Extending a lower bound as orbitals are added: 6 electrons in 5 orbitals of the molecule OC=[SiH2]

The molecule CH₄OSi (SMILES OC=[SiH2]). Bond lengths in Å: C–Si 1.76; Si–H7 1.45. We keep 6 electrons in 5 localized RHF/def2-SVP orbitals, and freeze the other 26. Filled in the mean field: 1 = σ(Si–H7), 2 = p(O), 3 = π(C–Si). Empty: 4 = π*(C–Si), 5 = σ*(Si–H7).

Let a_p and b_p remove an up and a down electron from orbital p, and E_pq = a_p†a_q + b_p†b_q. Then H = Σ h_pq E_pq + ½ Σ (pq|rs) (E_pq E_rs − δ_qr E_ps) is defined by these rounded integrals, with h_pq = h_qp and (pq|rs) = (qp|rs) = (rs|pq). Any others are set to zero. That can drop small repulsion integrals, apart from their mean field, which we add to h. With that and the rounding, this H is only a model of the active space. Energies are in millihartree.
h11 = −1969, h22 = −2048, h33 = −1685, h44 = −1523, h55 = −1331, h15 = −15, h23 = −90, h24 = 39, h34 = −95
(11|11) = 590, (11|22) = 144, (11|33) = 257, (11|44) = 264, (11|55) = 508, (22|22) = 736, (22|33) = 252, (22|44) = 290, (22|55) = 163, (33|33) = 366, (33|44) = 363, (33|55) = 273, (44|44) = 387, (44|55) = 275, (55|55) = 483
(13|13) = 10, (14|14) = 14, (15|15) = 116, (23|23) = 6, (24|24) = 33, (34|34) = 109, (35|35) = 11, (45|45) = 14
(11|15) = −79, (11|23) = −13, (11|24) = 24, (11|34) = −56, (22|15) = 16, (22|23) = 14, (22|24) = −109, (22|34) = 74, (33|15) = 35, (33|23) = 9, (33|24) = 23, (33|34) = 49, (44|15) = 34, (44|23) = 12, (44|24) = 19, (44|34) = 66, (55|15) = −69, (55|23) = −11, (55|24) = 23, (55|34) = −48
(12|13) = −2, (12|14) = 3, (12|35) = −2, (12|45) = 3, (13|14) = −11, (13|25) = −2, (13|35) = 9, (13|45) = −10, (14|25) = 2, (14|35) = −10, (14|45) = 13, (15|23) = −2, (15|24) = 3, (15|34) = −8, (23|24) = 2, (23|34) = 22, (25|35) = −2, (25|45) = 3, (35|45) = −11

We have numbered the empty orbitals roughly in order of falling occupation, from a preliminary diagonalization of the whole active space. We begin with orbitals 1 to 4, dropping every term of H that has another, and then bring back orbital 5. H, E₀, the operators and the sums over orbitals always refer to the orbitals kept so far.

E₀ is the lowest energy of this finite-basis H for 6 electrons with total spin 0. ⟨H⟩ is linear in the moments γ_pq = ⟨E_pq⟩ and Γ(pq|rs) = ⟨E_pq E_rs⟩ − δ_qr γ_ps, the spin-free one- and two-electron reduced density matrices (RDMs). As H is real, we can take the state to be real, with γ_pq = γ_qp and Γ(pq|rs) = Γ(rs|pq) = Γ(qp|sr). Minimizing ⟨H⟩ over all values of the moments that meet a chosen set of necessary conditions is a semidefinite program, and gives a lower bound (the variational 2-RDM method, or bootstrap).

Our operators are the excitations E_pq, the triplet excitations M_pq = √6 b_p†a_q, the singlet pairs S_pq = b_q a_p + b_p a_q, the triplet pairs T_pq = √6 a_q a_p, the hole pairs S† and T†, and c_p = √2 a_p and c†. The square roots only clear fractions. Averaging a state over all directions of its spin leaves γ and Γ unchanged, so we always do so, for trial states too. Then γ and Γ determine the averages of our operators' products. Normal ordering gives
⟨E_pq†E_rs⟩ = δ_pr γ_qs + Γ(qp|rs)
⟨M_pq†M_rs⟩ = 3δ_pr γ_qs − Γ(qp|rs) − 2Γ(qs|rp)
⟨S_pq†S_rs⟩ = Γ(pr|qs) + Γ(ps|qr)
⟨T_pq†T_rs⟩ = Γ(pr|qs) − Γ(ps|qr)
For holes, add 2δ_pq w_rs + 2δ_rs w_pq − δ_ps w_rq − δ_rq w_ps to each Γ(pq|rs), where w = δ − γ.

The N-representability conditions that we impose are:
- Sum rules, two for the number of electrons and one for the total spin: Σ γ_pp = 6, Σ_r Γ(pq|rr) = 5γ_pq and Σ_r Γ(pr|rq) = −γ_pq.
- Box bounds: 0 ≤ γ_pp ≤ 2, 0 ≤ Γ(pp|qq) ≤ 4, and any other γ is within ±1 and Γ within ±2.
- ⟨A†A⟩ ≥ 0 for each single operator A above.
- The square O†O has ⟨O†O⟩ ≥ 0 for every real combination O of the operators in a chosen basis, so that their moment matrix ⟨A†B⟩ is positive semidefinite. It has a block for each type of operator, and the constant 1 counts as type E. Complete blocks give the P (S, T), Q (S†, T†) and G (E, M) conditions. With only two holes, as at the start, Q alone would already be exact.

This H is small enough to diagonalize, so we do that first. To make a trial state, we take the main kets of the exact lowest state, and optimize and round their amplitudes. This trial state, which we don't normalize, gives an upper bound. In its kets, pq creates the singlet pair a_p†b_q† + a_q†b_p†, and pp creates a_p†b_p†.
ψ = 100|11 22 33⟩ − 23|11 22 44⟩ − 3|11 23 44⟩ − 3|11 33 44⟩
Its energy is U ≈ −7158.090, and its correlation energy, counted from its first ket, is 26. The orbitals hold 2.00, 2.00, 1.90 and 0.11 electrons, each rounded separately. By the gap we mean U minus the lower bound, and by a gain or loss a rise or fall of the lower bound. We also solve with complete blocks beforehand, and use that bound and E₀ to judge our progress and decide when to stop.

We start with these operators in the basis:
Complete blocks: S†, T†
The bound is then −7158.383.

At each step we look for single operators or small groups that would rule out the current minimizer, and shortlist them, mainly by cheap estimates that use ψ. We try each candidate by solving again, and keep the one that raises the bound most per operator. Those that we show or work through are picked afterwards: the winner, and a sample that favours large gains and violations. Choices are made before rounding, and ties or very near ties are broken arbitrarily. Gains, losses and computed bounds follow from the rounded gaps, so a very small gain or loss shows as zero. Moments, matrix entries, weights and other diagnostics are each rounded from unrounded values, so they can disagree in the last digits, or show as zero when small. Numbers are computed in floating point unless they are called proved. Proved bounds are rounded outwards, and the windows between them come from the printed numbers, as do percentages. By the minimizer we mean the optimal moments, taken near their analytic centre if they aren't unique.

We add nothing here, and accept this gap against the 0.293 that complete blocks would leave. We try removing each operator in turn, and drop T12†, T13† and T14†, which add little. The gap is then 0.293.

The sum-of-squares certificate for the conditions that we chose, rounded to rational numbers and verified in exact arithmetic, proves E₀ ≥ −7158.383.

With the trial state, we have proved −7158.383 ≤ E₀ ≤ −7158.089, a window of 0.294, or 1.1% of ψ's correlation energy. Our earlier diagonalization gave E₀ ≈ −7158.3825, so the lower bound is off by 0.0005 and the upper by 0.2935.

Now bring back orbital 5, σ*(Si–H7). That can lower E₀, so the last lower bound need not hold.

As before, we first diagonalize H, solve with complete blocks, and make a trial state:
ψ = 200|11 22 33⟩ − 47|11 22 44⟩ − 18|22 33 55⟩ − 6|11 23 44⟩ − 5|11 33 44⟩ − 4|13 22 45⟩ + 4|22 44 55⟩ + 3|11 22 34⟩ − 2|15 22 34⟩ + |12 33 45⟩ − |22 33 44⟩
Its energy is U ≈ −7169.298, and its correlation energy, counted from its first ket, is 37. The orbitals hold 1.98, 2.00, 1.89, 0.11 and 0.02 electrons.

With the basis that we have, the bound is −9375.

The dual solution is a certificate: it writes ⟨H⟩ as the bound plus nonnegative terms, such as weighted squares. A term's slack is its value in ψ, so the slacks add up to the gap and show where the bound, or ψ, falls short. In a tight certificate, an operator's square can therefore have a large weight only if the operator nearly annihilates ψ. A certificate's split into squares isn't unique, so squares that we quote in different places can come from different splits.

No operator in the basis acts on the new orbital yet. So for as long as box bounds account for over 30% of the gap, we try whole classes of operators that do, and keep the class that gains most per operator if it closes at least a fifth of the gap. The gap is 2206.
Slack in each block or other part of the certificate, leaving out any that rounds to zero: box bounds 2149, single operators 4, S† 53.
Terms with most slack, taking at most one from each block: 164(2 − Γ(11|15)) has 328; 144(2 − Γ(15|55)) has 288.
The off-diagonal moments that lower the minimizer's energy most, relative to ψ, are Γ(11|15) = 2 (0.00 in ψ; coefficient −158 in ⟨H⟩, counting every term with this moment), Γ(22|34) = −2.00 (0.04 in ψ; coefficient 148 in ⟨H⟩), Γ(15|55) = 2 (0.00 in ψ; coefficient −138 in ⟨H⟩) and Γ(22|24) = 1.00 (0.00 in ψ; coefficient −218 in ⟨H⟩).
add | gain
E15, E25, E35, E45 | 175
E15, E25, E35, E45, E51, E52, E53, E54, E55 | 788
E51, E52, E53, E54 | 10
M15, M25, M35, M45 | 231
M15, M25, M35, M45, M51, M52, M53, M54, M55 | 906
M51, M52, M53, M54 | 165
S15, S25, S35, S45, S55 | 697
S15†, S25†, S35†, S45†, S55† | 1994
T15, T25, T35, T45 | 11
T15†, T25†, T35†, T45† | 30
We keep S15†, S25†, S35†, S45† and S55†.

The gap is 212.4.
Off the diagonal, the energy is lowered most by Γ(11|34) = 1.50 (0.04 in ψ; coefficient −112 in ⟨H⟩), Γ(15|33) = −1.94 (0.00 in ψ; coefficient 70 in ⟨H⟩), Γ(11|24) = −1.96 (0.00 in ψ; coefficient 48 in ⟨H⟩) and Γ(11|23) = 2 (0.03 in ψ; coefficient −26 in ⟨H⟩).
add | gain
E15, E25, E35, E45 | 42.9
E15, E25, E35, E45, E51, E52, E53, E54, E55 | 90.2
E51, E52, E53, E54 | 26.2
M15, M25, M35, M45 | 24.5
M15, M25, M35, M45, M51, M52, M53, M54, M55 | 73.4
M51, M52, M53, M54 | 1.0
S15, S25, S35, S45, S55 | 75.1
T15, T25, T35, T45 | 37.8
T15†, T25†, T35†, T45† | 26.4
We keep S15, S25, S35, S45 and S55.

The gap is 137.3.
Slack by part: box bounds 107, single operators 2, S 3, S† 25.
add | gain
E15, E25, E35, E45 | 43.1
E15, E25, E35, E45, E51, E52, E53, E54, E55 | 59.6
E51, E52, E53, E54 | 29.4
M15, M25, M35, M45 | 41.4
M15, M25, M35, M45, M51, M52, M53, M54, M55 | 57.7
M51, M52, M53, M54 | 15.0
T15, T25, T35, T45 | 42.5
T15†, T25†, T35†, T45† | 36.8
We keep E15, E25, E35 and E45.

We try the classes once more, but the one that gains most per operator would close less than a fifth of the gap, so we leave it out.

In tables, O combines the new operators, and perhaps some already in the basis, so that its square has a negative average at the minimizer.

Steps 1 to 4, showing only what we keep:
step | gap | add | O | ⟨O†O⟩ | in ψ | gain
1 | 94.2 | E31 | E31 − E35 | −3.9 | 0.11 | 27.3
2 | 66.9 | E41 | E25 + E35 − E41 | −6.0 | 1.8 | 26.9
3 | 40.0 | S44 | S44 + S55 | −7.4 | 0.25 | 16.3
4 | 23.67 | S11 | S55 + 0.2 S11 | −0.12 | 0.048 | 8.88

Step 5. The gap is 14.79. We try 23 candidates, and show 10.
Terms with most slack: 2.0(2 + Γ(12|54)) has 4.0; the square of E45 − 0.24 E31 − 0.24 E41 + 0.2 E25 + … with weight 23 has 2.6; the square of S11† − 0.94 S34† − 0.83 S15† + 0.5 S33† + … with weight 51 has 2.1.
(a) The minimizer has Γ(12|54) = −2 (0.00 in ψ; coefficient 6 in ⟨H⟩), γ44 = 0.10, γ55 = 0.07, Γ(11|44) = 0.17, Γ(14|41) = −0.04, Γ(14|52) = 2.00, Γ(22|55) = 0.14 and Γ(25|52) = −0.07. For O = M14 − M25,
⟨O†O⟩ = [3γ44 − 2Γ(11|44) − Γ(14|41)] + [3γ55 − 2Γ(22|55) − Γ(25|52)] + 2[2Γ(12|54) + Γ(14|52)] = 0.00 + 0.00 − 4.00 = −4.00, against less than 0.01 in ψ.
Adding M14 and M25 gains 3.98.
(b) The minimizer has Γ(35|45) = 0.09 (0.00 in ψ; coefficient −22 in ⟨H⟩), Γ(33|44) = 0, Γ(34|43) = 0 and Γ(55|55) = 0.03. For O = S34 − 0.9 S55,
⟨O†O⟩ = [Γ(33|44) + Γ(34|43)] + 1.62Γ(55|55) − 3.6Γ(35|45) = 0.00 + 0.05 − 0.32 = −0.27, against 0.030 in ψ.
Adding S34 gains 2.94.
(c) For O = E14 − E25,
⟨O†O⟩ = [γ44 + Γ(14|41)] + [γ55 + Γ(25|52)] − 2Γ(14|52) = 0.06 + 0.00 − 4.00 = −3.94, against less than 0.01 in ψ.
Adding E14 gains 4.01.
Gains from other candidates: E12 → 3.99; E21 → 3.58; M12 and M45 → 3.92; M21 and M54 → 3.92; S33 → 2.58; T15 and T24 → 3.87; T15† → 3.99.
We keep E14, which moves an electron from π*(C–Si) to σ(Si–H7). Since E14 puts an electron into the nearly full σ(Si–H7), it nearly annihilates ψ, and its square averages to only 0.0025 there. The new certificate has E14 in the square of E45 − 0.45 E25 − 0.18 E41 + 0.11 E14 + …, with weight 20, and its cross terms with E14 supply 4.5 of the coefficient 26 of Γ(14|54) in ⟨H⟩.

If a square averages to −v at the minimizer, forcing it up to zero should raise the bound by about kv²/2, where k is its stiffness. A new operator often gains more than that, since it allows other squares too. One extra solve gives the stiffness of every square: 1/k = gᵀ(∇²Φ)⁻¹g, where g is the gradient of that average with respect to the independent moments, and Φ = −μ Σ log det is the interior-point solver's barrier, summed over the blocks and scalar inequalities, at the central path's point with μ = gap/200. These estimates can be a poor guide, so we leave them out at steps where box bounds account for much of the gap, and out of a step's table, or its set of worked examples, if that has an estimate far above the gap.

Step 6. The gap is 10.78. We try 23 candidates, and show 9.
Slack by part: single operators 0.5, E 3.2, S 2.8, S† 4.3.
(a) The minimizer has Γ(12|25) = −0.44 (0.00 in ψ; coefficient 0 in ⟨H⟩), γ11 = 1.94, γ15 = −0.02, γ55 = 0.07, Γ(12|21) = −1.94 and Γ(25|52) = −0.07. For O = E21 + E25,
⟨O†O⟩ = [γ11 + Γ(12|21)] + [γ55 + Γ(25|52)] + 2[γ15 + Γ(12|25)] = 0.00 + 0.00 − 0.92 = −0.92, against 0.003 in ψ.
Adding E21 would give the enlarged matrix the lowest eigenvalue −0.45, whose eigenvector's square has stiffness 61, which suggests a gain of 6.2. It gains 3.69.
(b) The minimizer has Γ(15|44) = −0.47 (0.00 in ψ; coefficient 68 in ⟨H⟩), γ44 = 0.10, Γ(15|51) = −0.02 and Γ(44|44) = 0.03. For O = E15 + 0.9 E44,
⟨O†O⟩ = [γ55 + Γ(15|51)] + 0.81[γ44 + Γ(44|44)] + 1.8Γ(15|44) = 0.05 + 0.11 − 0.85 = −0.69, against 0.19 in ψ.
Adding E44 would give eigenvalue −0.37 and stiffness 72, so we expect 4.9. It gains 2.55.
(c) The minimizer has Γ(12|25) = −0.44 (0.00 in ψ; coefficient 0 in ⟨H⟩) and Γ(15|22) = 0.42 (0.00 in ψ; coefficient 32 in ⟨H⟩). For A = T12† and B = T25†,
⟨A†A⟩ = 6 − 3γ11 − 3γ22 + Γ(11|22) − Γ(12|21) = 0
⟨A†B⟩ = 3γ15 + Γ(12|25) − Γ(15|22) = −0.91, ⟨B†B⟩ = 6 − 3γ22 − 3γ55 + Γ(22|55) − Γ(25|52) = 0
So O = A + B has ⟨O†O⟩ = −1.8, against 0.01 in ψ.
Adding T12† and T25† would give eigenvalue −0.91 and stiffness 20, so we expect 8.3. They gain 3.59, though neither helps alone.
Gains from other candidates: E54 → 3.17; M15, M22 and M44 → 3.21; M21 and M25 → 3.45; S33 → 2.61; S34 → 2.93; T14 and T45 → 2.45.
We keep E21, which moves an electron from σ(Si–H7) to p(O). Since E21 puts an electron into the nearly full p(O), it nearly annihilates ψ, and its square averages to only 0.0030 there. The new certificate has E21 in the square of E21 + 0.3 E25 + 0.26 E31 − 0.1 E14 + …, with weight 20.

Step 7. The gap is 7.09. We try 24 candidates.
Off the diagonal, the energy is lowered most by Γ(15|15) = −0.22 (−0.18 in ψ; coefficient 116 in ⟨H⟩), Γ(34|44) = −0.031 (−0.007 in ψ; coefficient 132 in ⟨H⟩), Γ(14|35) = 0.20 (0.06 in ψ; coefficient −20 in ⟨H⟩) and Γ(22|34) = 0.026 (0.043 in ψ; coefficient 148 in ⟨H⟩).
As a check, we then solve for each operator not yet in block E, with these gains: the constant → 0.00; E11 → 0.00; E12 → 0.00; E13 → 0.13; E22 → 0.00; E23 → 0.00; E24 → 0.00; E32 → 0.00; E33 → 0.00; E34 → 0.00; E42 → 0.00; E43 → 0.00; E44 → 0.00; E51 → 0.00; E52 → 0.00; E53 → 0.22; E54 → 0.58; E55 → 0.00.
And for each not yet in block S: S12 → 0.02; S13 → 0.07; S14 → 0.39; S22 → 0.01; S23 → 0.02; S24 → 0.12; S33 → 0.98; S34 → 1.33.
And for each not yet in block T†: T12† → 0.00; T13† → 0.00; T14† → 0.00; T15† → 0.14; T25† → 0.00; T35† → 0.00; T45† → 0.00.
The best of these is also the best of our candidates. We keep S34, which takes a singlet pair from π(C–Si) and π*(C–Si).

Step 8. The gap is 5.76. We try 22 candidates, and show 7.
Slack by part: single operators 0.5, E 0.7, S 2.1, S† 2.4, T† 0.1.
Terms with most slack: the square of S35 − 0.55 S45 − 0.08 S25 with weight 88 has 1.6; the square of S13† − 0.69 S14† − 0.23 S12† + 0.11 S35† + … with weight 88 has 1.1; the square of E35 − 0.73 E45 + 0.36 E25 − 0.16 E31 + … with weight 16 has 0.5.
(a) The minimizer has Γ(35|35) = −0.043 (0.00 in ψ; coefficient 11 in ⟨H⟩), Γ(15|15) = −0.225 (−0.18 in ψ; coefficient 116 in ⟨H⟩), Γ(14|14) = −0.032 (−0.009 in ψ; coefficient 14 in ⟨H⟩), Γ(11|11) = 1.97, Γ(13|13) = 0.01, Γ(33|33) = 1.89, Γ(34|34) = −0.451, Γ(44|44) = 0.108, Γ(45|45) = −0.0015 and Γ(55|55) = 0.026. For O = S44 + S55 + 0.2 S33 + 0.13 S11,
⟨O†O⟩ = 2Γ(44|44) + 2Γ(55|55) + 0.08Γ(33|33) + 0.0338Γ(11|11) + 4Γ(45|45) + 0.8Γ(34|34) + 0.52Γ(14|14) + 0.8Γ(35|35) + 0.52Γ(15|15) + 0.104Γ(13|13) = 0.486 (diagonal) − 0.534 (cross terms) = −0.048, against 0.019 in ψ.
Adding S33 would give eigenvalue −0.035 and stiffness 510, so we expect 0.31. It gains 0.96.
(b) The minimizer has Γ(25|45) = −0.0176 (0.000 in ψ; coefficient 6 in ⟨H⟩), Γ(12|14) = 0.002, Γ(22|44) = 0.22, Γ(24|42) = −0.11 and Γ(55|55) = 0.0259. For O = S55 + 0.3 S24 + 0.1 S11,
⟨O†O⟩ = 2Γ(55|55) + 0.09[Γ(22|44) + Γ(24|42)] + 0.02Γ(11|11) + 1.2Γ(25|45) + 0.4Γ(15|15) + 0.12Γ(12|14) = 0.0518 + 0.0099 + 0.0394 − 0.0211 − 0.0900 + 0.0002 = −0.0098, against 0.010 in ψ.
Adding S24 would give eigenvalue −0.013 and stiffness 210, so we expect 0.02. It gains 0.31.
Gains from other candidates: E24 and E51 → 0.11; M15 and M33 → 0.18; M32 and M33 → 0.30; S14 → 0.28; T15† → 0.01.
We keep S33, which takes a singlet pair from π(C–Si). To see why S44 and S33 go together, note that S44|11 22 44⟩ = S33|11 22 33⟩. These kets have amplitudes −47 and 200 in ψ, so they cancel in S44 + 0.23 S33. Its square averages to 0.0094 in ψ, against 0.22 for S44 alone. The new certificate has S33 in the square of S34 + 0.89 S44 + 0.25 S55 + 0.2 S33 + …, with weight 33, and its cross terms with S33 supply 23 of the coefficient 109 of Γ(34|34) in ⟨H⟩.

Step 9. The gap is 4.80. We try 22 candidates, and show 9.
(a) The minimizer has γ55 = 0.023 (0.017 in ψ) and γ44 = 0.1138 (0.1104 in ψ). For A = T15† and B = T34†,
⟨A†A⟩ = 6 − 3γ11 − 3γ55 + Γ(11|55) − Γ(15|51) = 0
⟨A†B⟩ = Γ(13|54) − Γ(14|53) = 0.0045, ⟨B†B⟩ = 6 − 3γ33 − 3γ44 + Γ(33|44) − Γ(34|43) = 0
So O = A − B has ⟨O†O⟩ = −0.0090, against 0.0037 in ψ.
Adding T15† would give eigenvalue −0.0045 and stiffness 470, so we expect less than 0.01. It gains 0.00.
(b) The minimizer has Γ(23|33) = 0.006 (0.002 in ψ; coefficient 18 in ⟨H⟩). For A = M33 and B = M23,
⟨A†A⟩ = 3γ33 − 3Γ(33|33) = 0
⟨A†B⟩ = −3Γ(23|33) = −0.017, ⟨B†B⟩ = 3γ33 − 2Γ(22|33) − Γ(23|32) = 0.012
So O = A + 0.7B has ⟨O†O⟩ = −0.018, against 0.0045 in ψ.
Adding M23 and M33 would give eigenvalue −0.012 and stiffness 2100, so we expect 0.15. They gain 0.13.
(c) The minimizer has Γ(34|44) = −0.010 (−0.007 in ψ; coefficient 132 in ⟨H⟩) and Γ(34|34) = −0.449 (−0.443 in ψ; coefficient 109 in ⟨H⟩). For A = S44, B = S34, C = S33 and D = S23,
⟨A†A⟩ = 2Γ(44|44) = 0.2226
⟨A†B⟩ = 2Γ(34|44) = −0.0204, ⟨B†B⟩ = Γ(33|44) + Γ(34|43) = 0.007
⟨A†C⟩ = 2Γ(34|34) = −0.898, ⟨B†C⟩ = 2Γ(33|34) = 0.054, ⟨C†C⟩ = 2Γ(33|33) = 3.79
⟨A†D⟩ = 2Γ(24|34) = 0.136, ⟨B†D⟩ = Γ(23|34) + Γ(24|33) = 0.011, ⟨C†D⟩ = 2Γ(23|33) = 0.01, ⟨D†D⟩ = Γ(22|33) + Γ(23|32) = 1.89
So O = A + 0.7B + 0.23C − 0.1D has ⟨O†O⟩ = −0.0080, against 0.0073 in ψ.
Adding S23 would give eigenvalue −0.0072 and stiffness 7200, so we expect 0.19. It gains 0.34.
Gains from other candidates: E24 and E51 → 0.14; M11 and M33 → 0.06; M22 and M33 → 0.06; S14 → 0.19; S22 → 0.11; S24 → 0.21.
We keep S23, which takes a singlet pair from p(O) and π(C–Si).

Step 10. The gap is 4.46. We try 24 candidates, and show 6.
Off the diagonal, the energy is lowered most by Γ(15|15) = −0.209 (−0.177 in ψ; coefficient 116 in ⟨H⟩), Γ(14|35) = 0.16 (0.06 in ψ; coefficient −20 in ⟨H⟩) and Γ(22|24) = 0.007 (0.001 in ψ; coefficient −218 in ⟨H⟩).
add | lowest eigenvector of the enlarged matrix | eigenvalue −v | eigenvector's square in ψ | k | kv²/2 | gain
E54 | 0.9 E25 − 0.4 E45 + 0.2 E54 + 0.2 E14 + … | −0.0042 | 0.0077 | 1300 | 0.01 | 0.04
M23, M33 | 0.8 M33 + 0.6 M23 | −0.015 | 0.0028 | 2800 | 0.32 | 0.27
M25, M45 | 0.7 M25 − 0.7 M45 | −0.031 | 0.021 | 170 | 0.08 | 0.07
S22 | 0.8 S44 + 0.5 S34 + 0.2 S33 + 0.03 S22 + … | −0.0025 | 0.0017 | 48000 | 0.15 | 0.19
S24 | 0.7 S55 − 0.4 S34 − 0.4 S44 + 0.3 S24 + … | −0.015 | 0.0090 | 300 | 0.03 | 0.22
T15† | 0.7 T15† − 0.7 T34† + 0.04 T24† | −0.0045 | 0.0018 | 530 | 0.01 | 0.00
We keep S24, which takes a singlet pair from p(O) and π*(C–Si). The new certificate has S24 in the square of S44 + 0.98 S34 + 0.38 S15 − 0.35 S55 − 0.09 S24 + …, with weight 42, and its cross terms with S24 supply 5.4 of the coefficient 6 of Γ(25|45) in ⟨H⟩.

Step 11. The gap is 4.24. We try 22 candidates, and show 8.
Slack by part: single operators 0.40, E 0.74, S 0.81, S† 2.25, T† 0.04.
Terms with most slack: the square of S14† − 0.99 S13† + 0.33 S12† − 0.14 S35† + … with weight 41 has 1.1; the square of S35 − 0.21 S45 + 0.12 S25 with weight 26 has 0.5.
add | eigenvector | −v | in ψ | k | kv²/2 | gain
E24, E34, E43 | 0.8 E34 + 0.6 E24 + 0.2 E43 − 0.05 E15 | −0.0039 | 0.00065 | 15000 | 0.11 | 0.15
M15, M34, M43 | 0.8 M34 − 0.5 M15 − 0.2 M43 | −0.034 | 0.030 | 230 | 0.13 | 0.18
M15, M43, M51 | M15 − 0.1 M51 + 0.06 M43 | −0.019 | 0.011 | 2000 | 0.36 | 0.61
M25, M41, M45 | 0.8 M25 + 0.6 M45 − 0.022 M41 | −0.019 | 0.021 | 370 | 0.07 | 0.10
M25, M45 | 0.7 M25 + 0.7 M45 | −0.017 | 0.022 | 350 | 0.05 | 0.05
M32, M33 | M33 − 0.1 M32 | −0.0046 | 0.0047 | 5600 | 0.06 | 0.07
S13 | 0.7 S35 − 0.7 S45 + 0.3 S25 + 0.06 S13 | −0.0025 | 0.013 | 5900 | 0.02 | 0.04
T15† | 0.7 T15† − 0.7 T34† + 0.09 T24† | −0.0046 | 0.0019 | 530 | 0.01 | 0.01
We keep M15, M43 and M51. Note that M15|22 33 55⟩ = −M51|11 22 33⟩. These kets have amplitudes −18 and 200 in ψ, so they cancel in M15 − 0.09 M51. Its square averages to 0.0025 in ψ, against 0.050 for M15 alone. The new certificate has M51 in the square of M15 − 0.1 M51 + …, with weight 94, and its cross terms with M51 supply 58 of the coefficient 116 of Γ(15|15) in ⟨H⟩.

Step 12. The gap is 3.63. We try 28 candidates.
As a check, we then solve for each operator not yet in block E, with these gains: the constant → 0.00; E11 → 0.00; E12 → 0.00; E13 → 0.08; E22 → 0.00; E23 → 0.00; E24 → 0.00; E32 → 0.00; E33 → 0.00; E34 → 0.00; E42 → 0.00; E43 → 0.00; E44 → 0.00; E51 → 0.00; E52 → 0.00; E53 → 0.01; E54 → 0.06; E55 → 0.00.
And for each not yet in block M: M11 → 0.00; M12 → 0.00; M13 → 0.00; M14 → 0.00; M21 → 0.00; M22 → 0.00; M23 → 0.11; M24 → 0.01; M25 → 0.00; M31 → 0.00; M32 → 0.00; M33 → 0.34; M34 → 0.02; M35 → 0.00; M41 → 0.00; M42 → 0.00; M44 → 0.32; M45 → 0.00; M52 → 0.00; M53 → 0.00; M54 → 0.00; M55 → 0.01.
And for each not yet in block S: S12 → 0.00; S13 → 0.03; S14 → 0.04; S22 → 0.16.
The best of these is also the best of our candidates. We keep M33, which flips the spin in π(C–Si). The new certificate has M33 in the square of M33 + 0.79 M15 − 0.08 M51 + 0.03 M43, with weight 10.

With 28 operators added, the gap is 3.29. We stop here to keep the program small. We try removing each operator in turn, and drop E15, S25, S35 and S45, which add little. The gap is then 3.34.

The sum-of-squares certificate for the conditions that we chose, rounded to rational numbers and verified in exact arithmetic, proves E₀ ≥ −7172.64. These are some of its main squares:
weight | operator | slack
248 | S22† − 0.27 S24† + 0.11 S23† + 0.03 S44† + … | 0.11
117 | S15 − 0.45 S55 + 0.2 S34 + 0.06 S44 + … | 0.06
106 | S11† − 0.14 S34† + 0.1 S55† + 0.03 S33† + … | 0.12
91 | M15 − 0.1 M51 + 0.08 M33 + … | 0.10
53 | S34 + 0.87 S44 + 0.19 S33 + 0.09 S55 + … | 0.20
Note that S22†|11 33 44⟩ = S44†|11 22 33⟩. These kets have amplitudes −5 and 200 in ψ, so they cancel in S22† + 0.025 S44†. Its square averages to 0.000019 in ψ, against 0.0023 for S22† alone.

With the trial state, we have proved −7172.64 ≤ E₀ ≤ −7169.29, a window of 3.35, or 9.1% of ψ's correlation energy. Our earlier diagonalization gave E₀ ≈ −7169.45, so the lower bound is off by 3.19 and the upper by 0.16.

Here is a summary, with the gaps that complete blocks would leave, alone and with the T1 and T2 conditions (⟨O†O + OO†⟩ ≥ 0 for every cubic O):
orbitals | operators kept | gap | with P, Q and G | with T1 and T2 too
4 | 13 | 0.293 | 0.293 | 0.293
5 | 37 | 3.34 | 1.129 | 0.149